Replacing the long-range repulsion in a 12-dot piece of the triangular lattice by a short-range lower bound

The dots, with one orbital each, lie on a triangular grid:

     1
   2   3       4
 5   6   7   8   9
          10  11
        12

The 19 nearest-neighbour bonds are 1–2–3, 5–6–7–8–9, 10–11, 1–3, 2–5, 2–6, 3–6, 3–7, 4–8, 4–9, 7–10, 8–10, 8–11, 9–11 and 10–12. The Hamiltonian is H = −t Σ hᵢⱼ + U Σ nᵢ↑nᵢ↓ + Σ Vᵢⱼnᵢnⱼ, where hᵢⱼ = Σσ (c†ᵢσ cⱼσ + h.c.) hops along a bond. Here t = 1 and U = 20, so energies are in units of t. The last sum has each pair of dots once. At r spacings apart, Vᵢⱼ is 8/r rounded to 0.01.

E₀ is the lowest energy of this finite extended Hubbard model with four electrons. How much of the repulsion can a short-range model keep, while staying below it as an operator?

Bounds are rounded outwards (lower ones down, upper ones up), and the uniform repulsion W is rounded down. Errors come from the printed numbers.

Up to one-body terms the repulsion is ½Σᵢⱼ Vᵢⱼnᵢnⱼ, with Vᵢᵢ = U. Some of its rows are:
dot 1: 20.00, 8.00, 8.00, 3.02, 4.00, 4.62, 4.00, 3.02, 2.31, 2.67, 2.22, 2.22
dot 2: 8.00, 20.00, 8.00, 2.67, 8.00, 8.00, 4.62, 3.02, 2.22, 3.02, 2.31, 2.67
dot 3: 8.00, 8.00, 20.00, 4.00, 4.62, 8.00, 8.00, 4.62, 3.02, 4.00, 3.02, 3.02
dot 4: 3.02, 2.67, 4.00, 20.00, 2.22, 3.02, 4.62, 8.00, 8.00, 4.00, 4.62, 2.67
dot 5: 4.00, 8.00, 4.62, 2.22, 20.00, 8.00, 4.00, 2.67, 2.00, 3.02, 2.22, 3.02
dot 6: 4.62, 8.00, 8.00, 3.02, 8.00, 20.00, 8.00, 4.00, 2.67, 4.62, 3.02, 4.00

Put xᵢ = nᵢ − ρᵢ, with ρ = (0.74, 0.19, 0.18, 0.25, 0.7, 0.17, 0.04, 0.14, 0.51, 0.18, 0.14, 0.76) rounded from the density of H's numerical ground state and adjusted so that Σxᵢ = 0; all eigenvalues below are on such neutral vectors. If V − W is positive semidefinite on them, dropping ½x·(V − W)x can only lower the energy. This is Onsager's argument, and it leaves the repulsion W and a one-body potential. The simpler model's ground state, tried in the full H, also gives an upper bound. A uniform on-site W can be as large as V's least eigenvalue, 8.990, whose charge pattern is (0.001, 0.22, −0.30, 0.14, −0.01, −0.27, 0.61, −0.29, −0.13, −0.41, 0.33, 0.12). With W = 8.98, the dropped term's mean in H's numerical ground state is spread over V's eigenvectors as follows.

eigenvalue v | ⟨x²⟩ along it | ½(v − 8.98)⟨x²⟩
8.990 | 0.1283 | 0.001
9.659 | 0.2280 | 0.077
10.085 | 0.2610 | 0.144
10.363 | 0.2447 | 0.169
10.608 | 0.2810 | 0.229
12.509 | 0.2698 | 0.476
14.855 | 0.1910 | 0.561
17.209 | 0.1221 | 0.502
18.090 | 0.1263 | 0.575
21.944 | 0.0638 | 0.414
33.554 | 0.0104 | 0.128

A small semidefinite program then chooses, for each of two ranges, a W that is positive semidefinite on neutral vectors and makes that mean nearly least, and V − W ⪰ 0 is checked exactly after rounding. The table has each entry where some W isn't 0.

dot or pair | V | W on-site | W up to one bond
1 | 20.00 | 12.22 | 16.20
2 | 20.00 | 8.62 | 15.74
3 | 20.00 | 8.98 | 13.60
4 | 20.00 | 10.79 | 14.90
5 | 20.00 | 11.99 | 14.77
6 | 20.00 | 8.98 | 13.55
7 | 20.00 | 8.30 | 12.58
8 | 20.00 | 9.31 | 14.22
9 | 20.00 | 10.66 | 15.79
10 | 20.00 | 7.20 | 11.25
11 | 20.00 | 8.41 | 13.64
12 | 20.00 | 13.81 | 15.02
1–2 | 8.00 | 0 | 4.26
1–3 | 8.00 | 0 | 3.36
2–3 | 8.00 | 0 | 3.37
2–5 | 8.00 | 0 | 3.52
2–6 | 8.00 | 0 | 2.94
3–6 | 8.00 | 0 | 2.14
3–7 | 8.00 | 0 | 2.50
4–8 | 8.00 | 0 | 3.21
4–9 | 8.00 | 0 | 3.72
5–6 | 8.00 | 0 | 2.50
6–7 | 8.00 | 0 | 2.56
7–8 | 8.00 | 0 | 2.62
7–10 | 8.00 | 0 | 2.05
8–9 | 8.00 | 0 | 3.52
8–10 | 8.00 | 0 | 1.98
8–11 | 8.00 | 0 | 2.58
9–11 | 8.00 | 0 | 3.10
10–11 | 8.00 | 0 | 1.49
10–12 | 8.00 | 0 | 1.71

Each interacting model's energy is certified by Cholesky factorization in every spin sector, in about 2.1 s. The best determinant found, which breaks spin symmetry with |n↑ − n↓| up to 0.84, gives 12.870, which is 0.285 above the last row's upper bound. Errors are measured from that bound, as shares of this correlation energy.

W | largest eigenvalue of V − W | dropped term's mean in H's state | Σ⟨nᵢ↑nᵢ↓⟩ in the simpler model | E₀ ≥ | E₀ ≤ | lower bound's error
none (Hartree) | 33.55 | 11.926 | 0.66 | −15.940 | 32.465 | 10009%
uniform on-site | 24.57 | 3.276 | 0.07 | 5.766 | 19.522 | 2393%
on-site | 23.89 | 1.999 | 0.05 | 8.261 | 17.518 | 1517%
up to one bond | 10.87 | 0.525 | 0.02 | 11.934 | 12.810 | 228%
all of V | 0.00 | 0.000 | 0.01 | 12.584 | 12.585 | –

A lower bound loses the dropped mean plus whatever the simpler model gains by relaxing: in the row “on-site”, 1.999 + 2.325 = 4.324. Cutting V off in the fluctuations x, while keeping the one-body potential, isn't safe. Taking U alone or U and the bonds' Vᵢⱼ as W leaves least eigenvalues of −11.01 and −11.50 in V − W, and gives energies of about 17.434 and 12.631, both above E₀.